Moment hierarchy for the spin-1/2 XY model in a field on the triangle-decorated Shastry–Sutherland lattice, J = (1, 1, 1, 1, 1), h = 0.8

Spins 1/2 with Pauli matrices X, Y, Z sit on the infinite Shastry–Sutherland lattice with an extra site joined to both ends of every bond. Its 2D cell has 14 sites (A1 to A4, B1 to B8, C1, C2), and A2(0,1) is A2 shifted by (0,1) cells. Each cell's 30 bonds form five symmetry classes:
class 1, J₁ = 1: A1–A2, A1–A2(0,1), A1–A3, A1–A3(−1,0), A2–A4, A2–A4(−1,0), A3–A4, A3–A4(0,1) (original bonds, making a connected net)
class 2, J₂ = 1: A1–B2, A1–B3, A2–B1, A2–B5, A3–B7, A3–B8, A4–B4(1,0), A4–B6 (making three-site paths)
class 3, J₃ = 1: A1–B5, A1–B8, A2–B3(0,−1), A2–B4, A3–B2(1,0), A3–B6(0,1), A4–B1, A4–B7 (making three-site paths)
class 4, J₄ = 1: A1–A4(−1,1), A2–A3 (original bonds, making dimers)
class 5, J₅ = 1: A1–C2, A2–C1, A3–C1, A4–C2(1,−1) (making three-site paths)
H = Σ J (XᵢXⱼ + YᵢYⱼ) − h Σ Zᵢ counts each bond once, with h = 0.8. Bound the ground-state energy per site, e.

Bounds and proved ranges are rounded outwards (lower ends down, upper ends up). Gaps and percentages come from the printed numbers.

Let t₁, t₂, t₃, t₄, t₅ be the means of ⟨XX + YY⟩ over each class and m(A), m(B), m(C) those of ⟨Z⟩ over each letter's sites. Then e = (4/7)t₁ + (4/7)t₂ + (4/7)t₃ + (1/7)t₄ + (2/7)t₅ − (8/35)m(A) − (16/35)m(B) − (4/35)m(C). Averaged over spin rotations about z, a bond has ⟨XX⟩ = ⟨YY⟩ = t/2. Squares give a first bound. Products are symmetrized, so that anticommuting strings cancel, and a string outside H is bounded by ±1.
Call A1 site 0 and A2, A3, A2(0,1), A3(−1,0), B2, B3, B5, B8, A4(−1,1), C2 sites 1 to 10, with T₁ = X₀X₁+X₀X₂+X₀X₃+X₀X₄+Y₀Y₁+Y₀Y₂+Y₀Y₃+Y₀Y₄, T₂ = X₀X₅+X₀X₆+Y₀Y₅+Y₀Y₆, T₃ = X₀X₇+X₀X₈+Y₀Y₇+Y₀Y₈, T₄ = X₀X₉+Y₀Y₉, T₅ = X₀X₁₀+Y₀Y₁₀ and T₆ = Z₀. For V = −2.83 − 0.35 T₁ − 0.02 T₂ − 0.02 T₃ − 0.41 T₄ − 0.24 T₅ + T₆,
  0 ≤ V² = 8.0089 + 1.981 T₁ + 0.1132 T₂ + 0.1132 T₃ + 2.3206 T₄ + 1.3584 T₅ − 5.66 T₆ + 0.1225 T₁² + 0.014 T₁T₂ + 0.014 T₁T₃ + 0.287 T₁T₄ + 0.168 T₁T₅ − 0.7 T₁T₆ + 0.0004 T₂² + 0.0008 T₂T₃ + 0.0164 T₂T₄ + 0.0096 T₂T₅ − 0.04 T₂T₆ + 0.0004 T₃² + 0.0164 T₃T₄ + 0.0096 T₃T₅ − 0.04 T₃T₆ + 0.1681 T₄² + 0.1968 T₄T₅ − 0.82 T₄T₆ + 0.0576 T₅² − 0.48 T₅T₆ + T₆².
On average T₁ = 4t₁, T₂ = 2t₂, T₃ = 2t₃, T₄ = t₄, T₅ = t₅, T₆ = m(A), T₁² ≤ 36 + 2t₄, T₁T₂ ≤ 12 + 2t₃, T₁T₃ ≤ 12 + 2t₂, T₁T₄ ≤ 4 + 2t₁, T₁T₅ ≤ 8, T₁T₆ = 0, T₂² ≤ 12, T₂T₃ ≤ 8, T₂T₄ ≤ 4, T₂T₅ ≤ 4, T₂T₆ = 0, T₃² ≤ 12, T₃T₄ ≤ 4, T₃T₅ ≤ 4, T₃T₆ = 0, T₄² ≤ 4, T₄T₅ = t₅, T₄T₆ = 0, T₅² ≤ 4, T₅T₆ = 0 and T₆² = 1, so 8.498 t₁ + 0.2544 t₂ + 0.2544 t₃ + 2.5656 t₄ + 1.5552 t₅ − 5.66 m(A) ≥ −17.3737.
Call B1 site 0 and A2, A4 sites 1 to 2, with T₁ = X₀X₁+Y₀Y₁, T₂ = X₀X₂+Y₀Y₂ and T₃ = Z₀. For V = 2.46 + T₁ + T₂ − 0.81 T₃,
  0 ≤ V² = 6.0516 + 4.92 T₁ + 4.92 T₂ − 3.9852 T₃ + T₁² + 2T₁T₂ − 1.62 T₁T₃ + T₂² − 1.62 T₂T₃ + 0.6561 T₃².
On average T₁ = t₂, T₂ = t₃, T₃ = m(B), T₁² ≤ 4, T₁T₂ = t₁, T₁T₃ = 0, T₂² ≤ 4, T₂T₃ = 0 and T₃² = 1, so 2t₁ + 4.92 t₂ + 4.92 t₃ − 3.9852 m(B) ≥ −14.7077.
Call C1 site 0 and A2, A3 sites 1 to 2, with T₁ = X₀X₁+X₀X₂+Y₀Y₁+Y₀Y₂ and T₂ = Z₀. For V = −2.69 − 0.97 T₁ + T₂,
  0 ≤ V² = 7.2361 + 5.2186 T₁ − 5.38 T₂ + 0.9409 T₁² − 1.94 T₁T₂ + T₂².
On average T₁ = 2t₅, T₂ = m(C), T₁² ≤ 8 + 2t₄, T₁T₂ = 0 and T₂² = 1, so 1.8818 t₄ + 10.4372 t₅ − 5.38 m(C) ≥ −15.7633.
Multiplying by 0.04038, 0.1141 and 0.02124 and adding gives e ≥ −2.71452 + R, with the remainder R = 0.00008 t₁ − 0.00022 t₂ − 0.00022 t₃ − 0.00072 t₄ + 0.00123 t₅ − 0.00003 m(A) − 0.00244 m(B) − 0.00002 m(C) (rounded away from zero). Since t₁ ≥ −2, t₂ ≤ 2, t₃ ≤ 2, t₄ ≤ 2, t₅ ≥ −2, m(A) ≤ 1, m(B) ≤ 1 and m(C) ≤ 1, R ≥ −0.00743. So e ≥ −2.7220.

Any state bounds e from above. These repeat a unit along the given cell vectors, perhaps with commuting or disjoint gates on top, so that interval arithmetic can evaluate them on the infinite lattice.
optimized unit | repeated by | e ≤
28 unentangled spins | (1,0) (0,2) | −1.2621
14 spins with 30 commuting gates exp(−iθSᶻSᶻ), one a bond, in local axes | (1,0) (0,1) | −1.3612
one 15-site and one 13-site cluster | (1,1) (1,−1) | −1.3764
one 14-site cluster joined by three 4-site gates | (1,0) (0,1) | −1.4526

The matrix ⟨P†Q⟩ over any list of operators is positive semidefinite in every state. A ground state averaged over symmetries keeps its energy, so entries can be equated under translations and 8 point operations, and many vanish or coincide by spin symmetries and time reversal. Optimizing over the remaining entries, or moments, is a semidefinite program, whose dual certificate is verified in interval arithmetic. Lists are centred on A1, B1 and C1, with 1 included, and reach is the sum of an operator's sites' distances from the centre, in bonds. For example, with A1, A2, B2, B5 as sites 0 to 3, the matrix's real part includes
P \ Q | X₀ | X₁ | X₂ | iZ₀Y₂ | iZ₀Y₃
X₀ | 1 | (1/2)t₁ | (1/2)t₂ | (1/2)t₂ | (1/2)t₃
X₁ | (1/2)t₁ | 1 | ⟨X₁X₂⟩ | 0 | 0
X₂ | (1/2)t₂ | ⟨X₁X₂⟩ | 1 | −⟨Z₀Z₂⟩ | 0
iZ₀Y₂ | (1/2)t₂ | 0 | −⟨Z₀Z₂⟩ | 1 | ⟨Y₂Y₃⟩
iZ₀Y₃ | (1/2)t₃ | 0 | 0 | ⟨Y₂Y₃⟩ | 1

rung | operators added (how many at each centre) | moments | e ≥ | relative gap to −1.4526 | seconds
1 | X, Y, Z to reach 1 (33+9+9); H's own bond strings to reach 1 (20+4+4) | 95 | −1.7784 | 22% | <0.1
2 | X, Y, Z to reach 2 (117+54+51); H's own bond strings to reach 2 (36+6+6) | 532 | −1.7627 | 21% | 0.3
3 | other Pauli strings on bonds to reach 1 (70+14+14) | 954 | −1.5807 | 8.8% | 0.8
4 | H's own bond strings to reach 3 (104+38+38); other Pauli strings on bonds to reach 3 (364+133+133) | 4470 | −1.5477 | 6.5% | 30

Starting from rung 3's −1.5807, each group of operators is either dropped or extended by one shell, and the extensions' gains were used to choose rung 4:
operators | e ≥ if dropped | next reach (how many) | moments | e ≥ if extended
X, Y, Z | −1.6113 | 3 (261+159+147) | 2068 | −1.5755
H's own bond strings | −1.6251 | 3 (104+38+38) | 1698 | −1.5763
other Pauli strings on bonds | −1.7627 | 2 (126+21+21) | 1413 | −1.5620
Dropping other Pauli strings on bonds costs most, 0.182 or 142% of that rung's gap. Of the extensions that were run, that of other Pauli strings on bonds gains most, 0.0187 or 15% of that rung's gap.

Rung 4 raises the −2.7220 worked out above to −1.5477, with a separate certificate that isn't printed. So −1.5477 ≤ e ≤ −1.4526, which is 0.1905 to 0.2856 below the unentangled state's −1.2621. Minimizing and maximizing a mean under rung 3 and e ≤ −1.4526 bounds it too.
symmetry-averaged mean | rung 4, uncertified | best trial state | proved range
t₁ | −0.514 | −0.372 | −1.092 to 0.277
t₂ | −0.561 | −0.548 | −1.261 to 0.266
t₃ | −0.556 | −0.550 | not run
t₄ | −0.237 | 0.279 | not run
t₅ | −0.696 | −0.878 | not run
m(A) | −0.031 | −0.065 | not run
m(B) | 0.702 | 0.777 | not run
m(C) | 0.606 | 0.543 | ≥ −0.556
XX on A1–C1 (2 steps) | 0.279 | not run | −0.492 to 0.768
XX on A1–B4(0,1) (2 steps) | 0.228 | not run | −0.379 to 0.662
XX on A1–B1(−1,0) (3 steps) | −0.153 | not run | −0.840 to 0.781
XX on A1–C2(1,0) (3 steps) | −0.198 | not run | not run
XX on A1–B2(1,−1) (4 steps) | 0.203 | not run | not run

At other values of h, rung 3 and a state with commuting gates, its repeating unit and angles chosen afresh for each row, give these bounds, beside some of the rung's uncertified means:
h | e ≥ | e ≤ | relative gap | m(A) | m(B) | m(C) | XX on A1–C1
0.2 | −1.3768 | −1.1183 | 23% | −0.05 | 0.22 | 0.21 | 0.23
0.4 | −1.4194 | −1.1723 | 21% | −0.09 | 0.45 | 0.42 | 0.28
0.6 | −1.4910 | −1.2529 | 19% | −0.09 | 0.63 | 0.56 | 0.32
1 | −1.6805 | −1.4832 | 13% | −0.04 | 0.77 | 0.65 | 0.32
1.2 | −1.7884 | −1.6118 | 11% | 0.001 | 0.81 | 0.67 | 0.32
1.6 | −2.0262 | −1.8869 | 7.4% | 0.10 | 0.87 | 0.71 | 0.32